Onsager's lower bound for Ti¹⁴⁺

Ti¹⁴⁺ (oxygen-like titanium) has 8 electrons and a fixed nucleus, with H = Σᵢ(−½∇ᵢ² − 22/rᵢ) + W (continuum, nonrelativistic, atomic units), where W sums 1/rᵢⱼ over 28 pairs. Bound its lowest energy E by replacing W with a one-electron potential.

Bounds are rounded outwards (lower ones down, upper ones up). Gaps and percentages come from the printed numbers.

The Hartree–Fock determinant 1s² 2s² 2p⁴ ³P gives E ≤ −730.2. Its repulsion, 108.8, is a spherical Hartree energy of 137.0 less X = 28.2 for exchange and self-interaction. Dropping W leaves hydrogenic shells with 2 and 6 electrons, so E ≥ −22²(2/2 + 6/8) = −847.0.

Smear each electron into a unit cloud ∝ exp(−|x − xᵢ|²/s²). By Newton's theorem two clouds repel by at most 1/rᵢⱼ, and the 8 clouds minus any screening charge σ have positive Coulomb energy, a square that we drop. If σ is a sum of Gaussians with charges q and radii a,

W ≥ Σᵢu(rᵢ) − D,  u(r) = Σq erf(r/√(a² + s²))/r − 1/(√(2π)s),  D = ΣΣqq′/√(π(a² + a′²)).

The electrons are now independent, so E is at least the sum of the 8 lowest levels of −½∇² − 22/r + u, less D. One Gaussian, with q = 7.65, a = 0.21 and s = 0.11, makes u = 7.65 erf(r/√0.0562)/r − 1/(0.11√(2π)) and D = 7.65²/(0.21√(2π)) ≤ 111.18. Sturm counts bound the levels from below, per electron: 1s² −210.47, 2s² −39.45, 2p⁴ −37.09, so E ≥ −648.20 − 111.18 ≥ −759.4.

Mean radii run from 0.070 to 0.31, so let each electron take, at each r, the allowed s that makes u largest. Each row refits the parameters (the first four rows start from the later ones), and its gap is measured from −730.2.

Gaussians in σ | total charge | allowed widths | E ≥ | gap | gap/X | seconds
1 | 7.65 | 0.11 | −759.4 | 29.2 | 1.04 | 0.6
3 | 8 | 0.1 | −758.8 | 28.6 | 1.01 | 0.4
3 | 8 | 0.069, 0.14 | −754.6 | 24.4 | 0.865 | 0.5
3 | 8 | 0.062, 0.11, 0.18 | −753.5 | 23.3 | 0.826 | 0.4
1 | 7.22 | all | −755.2 | 25.0 | 0.887 | 0.3
2 | 7.87 | all | −752.5 | 22.3 | 0.791 | 0.4
3 | 7.98 | all | −752.4 | 22.2 | 0.787 | 1

Of the first row's gap, more Gaussians alone remove 2.1%, free widths alone 14%, and both 24%.

With the single width 0.1, (q, a) = (1.48, 0.11), (2.74, 0.2), (3.78, 0.3) gives D ≤ 114.14 and, per electron, the lower bounds 1s² −209.13, 2s² −39.36, 2p⁴ −36.92, so E ≥ −644.66 − 114.14 ≥ −758.8.

The last row's (q, a) = (1.55, 0.069), (2.88, 0.18), (3.55, 0.34) gives D ≤ 121.08 (the unrounded sum of self-energies near 13.9, 18.4, 14.8 and cross terms near 26.1, 17.9, 30.0). At a few radii, with one term for each Gaussian and the smeared electron's self-energy last, adding the terms as rounded:

r | best s | u(r) | screened charge 22 − ru
0.05 | 0.055 | 17.9 + 16.9 + 11.5 − 7.3 = 39.0 | 20.1
0.1 | 0.072 | 13.1 + 15.4 + 11.2 − 5.5 = 34.2 | 18.6
0.2 | 0.11 | 7.5 + 11.8 + 10.1 − 3.6 = 25.8 | 16.8
0.5 | 0.26 | 3.07 + 5.61 + 6.40 − 1.53 = 13.55 | 15.2

Its lowest levels, beside those of the bare nucleus:

subshell | electrons | −22²/2n² | level ≥ | running sum
1s | 2 | −242 | −204.88 | −409.76
2s | 2 | −60.5 | −38.49 | −486.74
2p | 4 | −60.5 | −36.13 | −631.26

So E ≥ −631.26 − 121.08 ≥ −752.4, and the gap of 22.2 is 3.0% of the upper bound's size and 20% of the repulsion. Deleting each Gaussian in turn, without refitting, costs 12, 19 and 15.

Evaluating each step in the determinant splits the gap (uncertified):

source | first row | last row
smearing | 16.53 | 10.77
square: clouds about their spherical mean | 11.56 | 11.05
square: that mean minus σ | 0.60 | 0.03
the rest: orbital relaxation, mesh and rounding | 0.51 | 0.35

The hole energy, u minus the potential of σ, stands in for exchange. Per electron:

orbital | ⟨r⟩ | s there | exchange | hole energy | ratio
1s | 0.070 | 0.061 | −7.17 | −10.6 | 1.5
2s | 0.31 | 0.16 | −2.23 | −4.11 | 1.8
2p | 0.27 | 0.14 | −2.34 | −4.62 | 2.0

Summed over the determinant's electrons, hole energies overshoot exchange by 6.9 and 13 in shells n = 1 and 2. The gap is 63% of the 2p orbital's binding energy, 35.1.